A particle in a convex pentagon

The vertices are A(0, 0), B(10, 0), C(5, 6), D(1, 7) and E(0, 3). Bound the lowest eigenvalue λ of the continuum −∇² with hard walls.

Bounds are rounded outwards (lower ones down, upper ones up), and mean energies are rounded up. Gaps and errors come from the printed bounds.

Each side has a linear function d that vanishes on it, and a point's distance from it is d/|∇d|.

side | function | length | value at (3, 3) | length/distance
AB | d₁ = y | 10 | 3 | 10/3
BC | d₂ = 60 − 6x − 5y | √61 | 27 | 61/27
CD | d₃ = 29 − x − 4y | √17 | 14 | 17/14
DE | d₄ = 4x + 3 − y | √17 | 12 | 17/12
EA | d₅ = x | 3 | 3 | 1

The area is S = 46, the perimeter P = 29.056, and the last column adds up to Q = 9.2235. As 13d₁ + 2d₂ + 3d₄ = 129, the inradius is R ≤ 129/(13 + 2√61 + 3√17) ≤ 3.148. With j = 2.4048255… the first zero of J₀, the classical inequalities for convex regions give:

name | inequality | bound
Hersch | λ ≥ (π/2R)² | 0.2489
Makai | λ ≥ (πP/4S)² | 0.2461
Faber–Krahn | λ ≥ πj²/S | 0.3949
Pólya–Szegő | λ ≤ j²Q/2S | 0.5798
Pólya | λ ≤ (πP/2S)² | 0.9845

Next, |∇ψ|² = (1/10)(∂xψ − 3∂yψ)² + (1/10)(3∂xψ + ∂yψ)². The longest chords in these directions are (7/3)×(1, −3) (between D and (10/3, 0)) and (60/23)×(3, 1) (between A and (180/23, 60/23)). On a chord t×v, the squared derivative along v costs at least π²/t², so λ ≥ π²(9/490 + 529/36000) ≥ 0.3263.

Barta's bound is the infimum of −∇²φ/φ for a positive φ. With φ = d₁ d₂^0.8 d₃^0.2 d₄ that ratio is

9.76/d₂² + 2.72/d₃² + 8/(d₁d₂) + 1.6/(d₁d₃) + 2/(d₁d₄) − 8.32/(d₂d₃) + 30.4/(d₂d₄).

Exact Bernstein coefficients on 15 triangles show it to be at least 0.29. At (3.1, 3), where d = (3, 26.4, 13.9, 12.4, 3.1), it is 0.2914. This bound is below Faber–Krahn's.

Crouzeix–Raviart elements prove λ₂ ≥ 1.00, so Temple's bound is mean − variance/(1.00 − mean). The trial states are d₁d₂d₃d₄d₅ times a polynomial. The mean energy and variance below belong to the polynomial that is best for Temple, and Rayleigh's upper bound has its own.

degree | terms | mean | variance | Temple | Rayleigh | gap/Rayleigh | time
0 | 1 | 0.6996 | 0.491 | no bound | 0.6996 | – | 8 ms
1 | 3 | 0.5172 | 0.08155 | 0.3482 | 0.5012 | 31% | 9 ms
2 | 6 | 0.5594 | 0.08385 | 0.3690 | 0.4825 | 24% | 10 ms
4 | 15 | 0.6406 | 0.0758 | 0.4296 | 0.4744 | 9.4% | 20 ms
6 | 28 | 0.6443 | 0.07257 | 0.4402 | 0.4707 | 6.5% | 40 ms
8 | 45 | 0.6442 | 0.07082 | 0.4451 | 0.4693 | 5.2% | 60 ms

Lehmann–Goerisch with 706 quintic finite-element functions gives 0.4678130 ≤ λ ≤ 0.4678132. Measured from the latter, Temple's error at degree 8 is about 15 times Rayleigh's. At E, with 166.0°, ψ grows as r^1.08, but these polynomials as r².